Casimir inequalities for a spin-(½, ½, ½, 1, ½) Heisenberg strip with five sites, two triangles and two squares per cell

Each cell n ∈ ℤ has spins aₙ, bₙ, cₙ, dₙ and fₙ of lengths ½, ½, ½, 1 and ½ (ħ = 1), and

H = Σₙ [aₙ·bₙ + aₙ·cₙ + bₙ·fₙ + cₙ·fₙ + aₙ·dₙ + dₙ·fₙ + bₙ·cₙ + fₙ·aₙ₊₁].

Bound the ground-state energy per cell, e, in exact rationals by adding angular momenta.

Bounds and percentage ranges are rounded outwards (lower ends down, upper ends up), but a fraction's decimal after ≈ is rounded to the nearest. The gap and percentages come from the printed bounds.

Averaged over n, let x = ⟨aₙ·bₙ + aₙ·cₙ + bₙ·fₙ + cₙ·fₙ⟩/4, y = ⟨aₙ·dₙ + dₙ·fₙ⟩/2, z = ⟨bₙ·cₙ⟩ and u = ⟨fₙ·aₙ₊₁⟩, so that e = 4x + 2y + z + u. A block here is two groups of spins, with one coupling inside each and one between them. The pairs in a group of total length A add up to [A(A + 1) − Σs(s + 1)]/2, and groups of lengths A ≥ B have a scalar product in [−B(A + 1), AB]. A block's lowest level, averaged over its images under the lattice's symmetries, is a linear inequality on the means, and a linear program combines these.

Single bonds give x ≥ −3/4, y ≥ −1, z ≥ −3/4 and u ≥ −3/4, so e ≥ −3 − 2 − 3/4 − 3/4 = −13/2 = −6.5.

Blocks of three spins:
- a₁·(b₁ + c₁) ≥ −½×(1 + 1), so x ≥ −1/2 (the last optimum had −3/4).
- f₁·(c₁ + d₁) ≥ −½×(3/2 + 1), so x + y ≥ −5/4 (was −7/4).
- (a₁ + b₁ + c₁)² ≥ 3/4 (spin ½ or more) puts its three pairs' sum at or above (3/4 − 3×3/4)/2, so 2x + z ≥ −3/4 (was −9/4).
- f₁·(d₁ + a₂) ≥ −½×(3/2 + 1), so y + u ≥ −5/4 (was −7/4).
Then e = x + (x + y) + (2x + z) + (y + u) ≥ −1/2 − 5/4 − 3/4 − 5/4 = −15/4 = −3.75. An optimal point is x = −1/2, y = −3/4, z = 1/4, u = −1/2.

Blocks of four spins:
- f₁·(c₁ + d₁ + a₂) ≥ −½×(2 + 1), so x + y + u ≥ −3/2 (was −7/4).
Then e = (x + y) + (x + y + u) + (2x + z) ≥ −5/4 − 3/2 − 3/4 = −7/2 = −3.5. An optimal point is x = −1/4, y = −1, z = −1/4, u = −1/4. Such blocks of five or six gain nothing in x, y, z and u alone.

Bring in the uncoupled p = ⟨bₙ·dₙ + cₙ·dₙ⟩/2, which must cancel in the end:
- With b₁ + c₁ + d₁ of length 0, 1 or 2, 4 a₁·(b₁ + c₁ + d₁) + b₁·c₁ + b₁·d₁ + c₁·d₁ is at least 0 − 7/4 = −7/4, −4 − 3/4 = −19/4 or −6 + 5/4 = −19/4, so 8x + 4y + z + 2p ≥ −19/4.
- With b₁ + c₁ of length 0 or 1, −d₁·(b₁ + c₁) + b₁·c₁ is at least 0 − 3/4 = −3/4 or −1 + 1/4 = −3/4, so z − 2p ≥ −3/4.
Then e = (1/4)(8x + 4y + z + 2p) + (x + y + u) + (1/2)(2x + z) + (1/4)(z − 2p) ≥ −19/16 − 3/2 − 3/8 − 3/16 = −13/4 = −3.25. An optimal point is x = −1/4, y = −3/4, z = −1/4, u = −1/2, p = 1/4.

Bring in the uncoupled q = ⟨dₙ·aₙ₊₁ + fₙ·dₙ₊₁⟩/2 and r = ⟨bₙ·aₙ₊₁ + cₙ·aₙ₊₁ + fₙ·bₙ₊₁ + fₙ·cₙ₊₁⟩/4, which must cancel in the end:
- With b₁ + c₁ + d₁ + a₂ of length ½, 3/2 or 5/2, 5 f₁·(b₁ + c₁ + d₁ + a₂) + b₁·c₁ + b₁·d₁ + b₁·a₂ + c₁·d₁ + c₁·a₂ + d₁·a₂ is at least −15/4 − 7/4 = −11/2, −25/4 − 1/4 = −13/2 or −35/4 + 9/4 = −13/2, so 10x + 5y + z + 5u + 2p + q + 2r ≥ −13/2.
- With b₂ + c₂ of length 0 or 1, −2 f₁·(b₂ + c₂) + b₂·c₂ is at least 0 − 3/4 = −3/4 or −1 + 1/4 = −3/4, so z − 4r ≥ −3/4.
- d₁·a₂ ≤ ½×1, so q ≤ 1/2.
Then e = (1/5)(10x + 5y + z + 5u + 2p + q + 2r) + (1/4)(8x + 4y + z + 2p) + (9/20)(z − 2p) + (1/10)(z − 4r) − (1/5)q ≥ −13/10 − 19/16 − 27/80 − 3/40 − 1/10 = −3. An optimal point is x = 0, y = −1, z = −3/4, u = −1/4, p = 0, q = 1/2, r = 0.

All two-group blocks of up to six among seven consecutive spins (ordered a₁, b₁, c₁, d₁, f₁, a₂, …), with 16 unknowns, stay at −3. The uncoupled p, q and r were picked with hindsight, by trying subsets of the means in this program's certificate.

From above, take products of blocks in which two groups at full length are coupled to their least total spin. The projection theorem gives the moments, and a bond between blocks has their product. Periods of 1 and 2 cells were searched.
- Single spins, repeated every two cells: point a₁, f₁, b₂, c₂, d₂ up and b₁, c₁, d₁, a₂, f₂ down. Then x = −1/4, y = −1/2, z = 1/4 and u = −1/4, so e ≤ −2.
- Pairs, repeated every two cells: couple d₁ with a₁ to total spin ½, pointing up, so that ⟨a₁·d₁⟩ = −1, ⟨dᶻ₁⟩ = 2/3 and ⟨aᶻ₁⟩ = −1/6; likewise d₂ with f₂, pointing down; couple b₁ with c₁ to a singlet, so that ⟨b₁·c₁⟩ = −3/4; likewise b₂ with c₂; point a₂ up and f₁ down. Then x = 0, y = (−2×1/3 − 2×1)/4 = −2/3, z = −3/4 and u = (−1/4 − 1/36)/2 = −5/36, so e ≤ −20/9 ≈ −2.2222.
- Up to five spins, repeated every two cells: couple b₁ + c₁ + d₁ (spin 2) with a₁ + f₁ (spin 1) to total spin 1, pointing up, so that, for example, ⟨a₁·b₁⟩ = −3/8, ⟨a₁·d₁⟩ = −3/4, ⟨bᶻ₁⟩ = 3/8, ⟨dᶻ₁⟩ = 3/4 and ⟨aᶻ₁⟩ = −1/4; likewise b₂ + c₂ + d₂ with a₂ + f₂, pointing down. Then x = −3/8, y = −3/4, z = 1/4 and u = −1/16, so e ≤ −45/16 = −2.8125.

Numerically, weighted clusters of 11 spins certify e ≥ −2.922 (0.2 s for the best cluster tried), and a matrix-product state of bond dimension 32 certifies e ≤ −2.894 (3 s). The gap between the rational bounds −3 and −45/16 is 0.188, about 6.5% of |e| ≈ 2.894. By the numerical bounds, the rational lower bound's own error is 41 to 57% of that gap.

The matrix-product state has x = −0.3676, y = −0.7351, z = 0.2500, u = −0.2041, p = 0.5000, q = 0.3508 and r = 0.1754 (uncertified). Its excess over −3, which includes its own error, is the sum of each inequality's slack times its multiplier:

inequality | slack | multiplier | product
10x + 5y + z + 5u + 2p + q + 2r ≥ −13/2 | 0.0796 | 1/5 | 0.0159
8x + 4y + z + 2p ≥ −19/4 | 0.1188 | 1/4 | 0.0297
z − 2p ≥ −3/4 | 0.0000 | 9/20 | 0.0000
z − 4r ≥ −3/4 | 0.2984 | 1/10 | 0.0298
q ≤ 1/2 | 0.1492 | 1/5 | 0.0298

These products, from the rounded means, add up to 0.1052.

With coupling J on the u bonds, e = 4x + 2y + z + Ju. Leaving out the uncoupled pairs, the inequalities above give:

J | optimal x, y, z, u | e ≥
0 to 2 | −1/4, −1, −1/4, −1/4 | −13/4 − (1/4)J
2 to 4 | −1/4, −1/2, −1/4, −3/4 | −9/4 − (3/4)J